A sum of squares for the Ising model in a tilted field on an infinite chain with third-neighbour bonds

Each site has a spin ½ with Pauli matrices X, Y, Z, and a string is a product of these. H is the sum of h over all shifts of the site numbers. Enclose the ground-state energy per site, e₀, for
  (a) h = −3Z₁Z₂ − 2Z₁Z₄ − X₁ − 2Z₁
  (b) h = −Z₁Z₂ − Z₁Z₄ − 2X₁ − Z₁

Bounds are rounded outwards (lower ones down, upper ones up). Percentages come from the rounded numbers as printed.

(a) Giving each term its own lowest eigenvalue, e₀ ≥ −8. The aim is to write the energy as a constant plus squares A†A, whose means cannot be negative. H is unchanged by shifts. Average the ground state over them, and write ≃ between operators that then have equal means. In A†A, two strings with real coefficients leave a cross term only if they commute, and a relative factor i reverses that. Take
  A₁ = 9 − 3Z₁Z₂ − 2Z₁Z₄ − X₁ − 4Z₁
    A₁² = 111 − 54Z₁Z₂ − 36Z₁Z₄ − 18X₁ − 72Z₁ + 12Z₂Z₄ + 24Z₂ + 16Z₄ ≃ 111 − 54Z₁Z₂ − 36Z₁Z₄ − 18X₁ − 32Z₁ + 12Z₁Z₃
Let W = A₁², and compare it with the energy term by term:
operator | coefficient in W | in 18h
Z₁Z₂ | −54 | −54
Z₁Z₄ | −36 | −36
X₁ | −18 | −18
Z₁ | −32 | −36
Z₁Z₃ | 12 | 0
1 | 111 | 0
So 18h ≃ W − 111 − 4Z₁ − 12Z₁Z₃. As ⟨W⟩ ≥ 0 and no string's mean exceeds 1 in size, e₀ ≥ (−111 − 4 − 12)/18 = −127/18 ≥ −7.0556.

For an upper bound, take the state with Z₁ = Z₂ = 1, repeated every two sites. Only products of the fixed strings have nonzero means, so ⟨Z₁Z₂⟩ = ⟨Z₁Z₄⟩ = ⟨Z₂Z₃⟩ = ⟨Z₂Z₅⟩ = 1, ⟨X₁⟩ = ⟨X₂⟩ = 0. The terms of h and of its shift by 1 give e₀ ≤ [−3 − 2 − 2 − 3 − 2 − 2]/2 = −7.

Hence −7.0556 ≤ e₀ ≤ −7, a gap of 0.79% of the trial energy's depth below the spectrum's mean (at 0). A ring of 12 sites gives −7.042 (uncertified).

(b) Term by term, e₀ ≥ −5. Average as before. Take
  A₁ = 4 − Z₁Z₄ − Z₃Z₄ − 2X₄ − 2Z₄
    A₁² = 26 − 8Z₁Z₄ − 8Z₃Z₄ − 16X₄ − 16Z₄ + 2Z₁Z₃ + 4Z₁ + 4Z₃ ≃ 26 − 8Z₁Z₄ − 8Z₁Z₂ − 16X₁ − 8Z₁ + 2Z₁Z₃
Let W = A₁²:
operator | in W | in 8h
Z₁Z₂ | −8 | −8
Z₁Z₄ | −8 | −8
X₁ | −16 | −16
Z₁ | −8 | −8
Z₁Z₃ | 2 | 0
1 | 26 | 0
So 8h ≃ W − 26 − 2Z₁Z₃. Thus e₀ ≥ (−26 − 2)/8 = −7/2 = −3.5.

For an upper bound, take these blocks side by side (unnormalized, with Z = 1 on ↑), repeated every two sites:
  5|↑⟩ + |↓⟩ on site 1, with ⟨X₁⟩ = 5/13, ⟨Z₁⟩ = 12/13
  5|↑⟩ + |↓⟩ on site 2, with ⟨X₂⟩ = 5/13, ⟨Z₂⟩ = 12/13
A term's mean is the product of its parts' means in the blocks. The terms of h and of its shift by 1 give e₀ ≤ [−(12/13)·(12/13) − (12/13)·(12/13) − 2·(5/13) − 12/13 − (12/13)·(12/13) − (12/13)·(12/13) − 2·(5/13) − 12/13]/2 = −574/169 ≤ −3.3964.

Hence −3.5 ≤ e₀ ≤ −3.3964, a gap of 3.1% of the trial energy's depth below the spectrum's mean (at 0). A ring of 12 sites gives −3.400.